Casimir bounds for spins 1 on a doubly bridged pair of triangles

All 6 sites have spin s = 1. H = Σ J Sᵢ·Sⱼ over 8 bonds:
J = 4 on 2–5, 3–4
J = 2 on 1–2, 1–3, 4–6, 5–6
J = 1 on 2–3, 4–5
Bound E₀, the lowest of its 729 energies, by splitting H into solvable pieces.

Bounds are rounded outwards (lower ones down, upper ones up). Gaps, the slack and its shares come from the printed numbers.

If H is a sum of pieces, E₀ is at least the sum of their lowest eigenvalues. S(A) sums the spins on the sites A, so S(A)² = Σ s(s+1) + 2Σ Sᵢ·Sⱼ. Two such spins of sizes a and b, coupled to c (written a ⊗ b → c), have S(A)·S(B) = [c(c+1) − a(a+1) − b(b+1)]/2. Images are under the 4 symmetries generated by (2 3)(4 5) and (1 6)(2 4)(3 5).

Minimizing each bond, E₀ ≥ −4×2×1×(1 + 1) − 2×1×(1 + 1) − 2×4×1×(1 + 1) = −36. That would need S₂·S(1,3,5) = −3×2 = −6, below its minimum −4.

A star is a site with some of its neighbours. A linear program shares the couplings among stars:
  0.5 S₂·S(1,3,5) ≥ −0.5×1×(3 + 1) = −2; likewise S₃·S(1,2,4), S₄·S(3,5,6) and S₅·S(2,4,6)
  1.5 S₂·S(1,5) ≥ −1.5×1×(2 + 1) = −4.5; likewise S₃·S(1,4), S₄·S(3,6) and S₅·S(2,6)
Pairs in several pieces get their full J: 1.5 + 0.5 = 2 on 1–2; 2×0.5 = 1 on 2–3; 2×1.5 + 2×0.5 = 4 on 2–5 (and pairs equivalent by symmetry). So E₀ ≥ −4×2 − 4×4.5 = −26. Triangles such as S(1,2,3)² gain nothing. Bicliques such as S(2,4)·S(3,5) gain nothing.

S(A)², S(B)² and S(A)·S(B) commute, so mixed pieces are solvable too, bonded or not:
  0.5 S(1,6)·S(2,5) + 0.75 S(2,5)² is least at 2 ⊗ 1 → 1: 0.5×(−3) + 0.75×2 = 0 [2 images]
  0.25 S₂·S(1,3,5) + 0.0625 S(1,3,5)² is least at 1 ⊗ 2 → 1: 0.25×(−3) + 0.0625×6 = −0.375 [4 images]
  −S₁·S(4,5) + 0.25 S(4,5)² is least at 1 ⊗ 2 → 3: −2 + 0.25×6 = −0.5 [2 images]
  S₂·S(1,5) + 0.25 S(1,5)² is least at 1 ⊗ 2 → 1: (−3) + 0.25×6 = −1.5 [4 images]
  −0.125 S₂·S(4,6) + 0.0625 S(4,6)² is least at 1 ⊗ 1 → 2: −0.125×1 + 0.0625×2 = 0 [4 images]
Pairs in several pieces get their full J: 1 + 0.5 + 0.25 + 2×0.125 = 2 on 1–2; 2×0.5 + 0.125 − 0.125 − 1 = 0 on 1–4; 0.5 + 2×0.25 = 1 on 2–3; 2×0.125 − 2×0.125 = 0 on 2–4; 1.5 + 2×1 + 2×0.25 = 4 on 2–5 (and pairs equivalent by symmetry). Subtract the squares' s(s+1) terms, 7.25×2 = 14.5. So E₀ ≥ −4×0.375 − 2×0.5 − 4×1.5 − 14.5 = −23.

Any state's mean energy bounds E₀ from above. A collinear state with 2, 3, 6 down frustrates 2–3, 4–5 and gives −2×4 − 4×2 + 2×1 = −14. In a coupled state Sᵢ acts as gᵢS(A) (projection theorem), with g = 1 at first. Joining A to B adds the energy K times the product S(A)·S(B), where K = Σ J gᵢgⱼ over the bonds between them:
  Align S(1,4) to 2: g = 1/2.
  Align S(2,6) to 2: g = 1/2.
  S(2,6) with S₅, 2 ⊗ 1 → 1: product (2 − 6 − 2)/2 = −3, K = 4×(1/2) + 2×(1/2) = 3, energy −9; g scales by (6 − 3)/2 = 3/2 and −1/2.
  S(2,5,6) with S₃, 1 ⊗ 1 → 2: product (6 − 2 − 2)/2 = 1, K = 1×(3/4) = 0.75, energy 0.75; g scales by 1/2 and 1/2.
  S(1,4) with S(2,3,5,6), 2 ⊗ 2 → 0: product (0 − 6 − 6)/2 = −6, K = 2×2×(3/8)×(1/2) + 2×(1/2)×(1/2) + 4×(1/2)×(1/2) + 1×(−1/4)×(1/2) = 2.125, energy −12.75.
So E₀ ≤ −9 + 0.75 − 12.75 = −21, with S = 0.

method | certified E₀ | relative gap to −22.125
8 bonds | ≥ −36.000 | 63%
+ 18 stars | ≥ −26.000 | 18%
+ 2 triangles | ≥ −26.000 | 18%
+ 1 biclique | ≥ −26.000 | 18%
16 pieces as above | ≥ −23.000 | 4.0%
SDP, ⟨O†O⟩ ≥ 0 for O linear in the spins (6 moments, <0.1 s) | ≥ −28.001 | 27%
SDP, O quadratic (45 moments, <0.1 s) | ≥ −22.263 | 0.62%
collinear | ≤ −14.000 | 37%
coupled | ≤ −21.000 | 5.1%
diagonalization (blocks ≤ 40, <0.1 s) | −22.126 to −22.125 | 0

Uncertified ⟨Sᵢ·Sⱼ⟩, averaged over images, in the ground state (coupled state in brackets): −1.202 (−1.313) on 1–2, 0.433 (0.750) on 2–3, −1.672 (−1.500) on 2–5. The last split's slack, −22.125 + 23 = 0.875, divides among its pieces by how far their means in that state (from unrounded correlations) exceed their minima:
piece | mean | minimum | share with images
0.5 S(1,6)·S(2,5) + 0.75 S(2,5)² | 0.123 | 0 | 28%
0.25 S₂·S(1,3,5) + 0.0625 S(1,3,5)² | −0.330 | −0.375 | 21%
−0.125 S₂·S(4,6) + 0.0625 S(4,6)² | 0.045 | 0 | 21%
S₂·S(1,5) + 0.25 S(1,5)² | −1.4575 | −1.5 | 19%
−S₁·S(4,5) + 0.25 S(4,5)² | −0.449 | −0.5 | 12%
Rounding makes the shares total 101%.

Diagonalization finds S = 0 for the ground state. It puts other total spins, led by 1, above −20.780, so at least 1.345 higher.